Temple's bound with a proved gap for a 12-site piece of the triangular lattice in the Hubbard model

The sites, with one orbital each, lie on a triangular grid:

 1   2           3
       4   5   6   7
     8   9  10  11
      12

The 19 nearest-neighbour bonds are 1–2, 4–5–6–7, 8–9–10–11, 2–4, 3–6, 3–7, 4–8, 4–9, 5–9, 5–10, 6–10, 6–11, 7–11, 8–12 and 9–12. The Hamiltonian is H = −t Σ hᵢⱼ + U Σ nᵢ↑nᵢ↓, where hᵢⱼ = Σσ (c†ᵢσ cⱼσ + h.c.) hops along a bond. Here t = 1 and U = 3, so energies are in units of t.

With four electrons and total spin 0, this finite lattice model has 1,716 multiplets, with energies E₀ ≤ E₁ ≤ …. We bound E₀ from both sides, using only products of the Hamiltonian with vectors.

Bounds are rounded outwards: lower ones (including Temple's ρ) down, and upper ones (the mean energies) up. Differences and percentages come from the printed numbers.

Temple's inequality says that a state with mean energy m and variance σ² gives E₀ ≥ m − σ²/(ρ − m), provided that m < ρ ≤ E₁. It follows from ⟨(H − E₀)(H − ρ)⟩ ≥ 0. A Ritz value for E₁ is an upper bound, so it can't serve as ρ. But the repulsion is positive, so no level Eⱼ falls as U grows, and at U = 0 all are known. The one-electron levels are −3.7220, −2.6692, −1.2371, −1, −0.3203, 0.1428, 1 (three times), 1.6518, 2 and 2.1541. Listing their occupations from the lowest up, the free singlets begin:

level | occupations | energy
E₀ | 22 | −12.7824
E₁ | 211 | −11.3503
E₂ | 2101 | −11.1132
E₃ | 21001 | −10.4335
E₄ | 121 | −10.2975
E₅ | 1201 | −10.0604

So ρ = −11.351 is valid at U = 3. The trial states are Lanczos vectors grown from the free ground singlet, which has Σ⟨nᵢ↑nᵢ↓⟩ = 0.00002 + 0.0010 + 0.0129 + 0.0480 + 0.0293 + 0.0989 + 0.0394 + 0.0361 + 0.0858 + 0.0303 + 0.0355 + 0.0105 ≈ 0.4277, and so m ≈ −12.7824 + 3×0.4277. The tridiagonal matrix begins with −11.50, −1.72, 0.16, 2.59, −1.55 on its diagonal and 1.71, 2.73, 7.04, 4.78 beside it. Lehmann's bound is Temple's for the vector of the same Krylov space that makes it highest. Widths are shares of the 0.320 that m gains in all.

Lanczos steps | m ≥ E₀ | σ² | ρ − m | Temple | width | Lehmann | width
0 | −11.499 | 2.91 | 0.148 | −31.2 | 6157% | −31.2 | 6157%
1 | −11.788 | 0.209 | 0.437 | −12.27 | 151% | −12.24 | 141%
2 | −11.806 | 0.0813 | 0.455 | −11.99 | 58% | −11.94 | 42%
3 | −11.815 | 0.0184 | 0.464 | −11.855 | 13% | −11.845 | 9.4%
4 | −11.8173 | 0.00731 | 0.4663 | −11.833 | 4.9% | −11.8273 | 3.1%
6 | −11.81872 | 0.00205 | 0.46772 | −11.8232 | 1.4% | −11.8208 | 0.65%
8 | −11.81914 | 0.000511 | 0.46814 | −11.8203 | 0.36% | −11.81964 | 0.16%
10 | −11.819222 | 0.000057 | 0.468222 | −11.81935 | 0.040% | −11.819296 | 0.023%
12 | −11.819232 | 0.0000082 | 0.468232 | −11.819250 | 0.0056% | −11.819243 | 0.0034%

Taking E₀ ≈ −11.819232, after one step the upper bound is off by 0.031 and Temple's by 0.45. The inequality allows the admixed states to sit at ρ, 0.468 above E₀, while their typical excitation energy σ²/(m − E₀) is 0.209/0.031 ≈ 6.7. The numerical E₁ ≈ −10.684 in place of ρ would narrow Temple's last bracket by a factor of 2.42. Temple's last bound is −11.819250, and Lehmann's best gives −11.819243 ≤ E₀ ≤ −11.819232. This singlet is nondegenerate, with the next at least 0.468232 higher.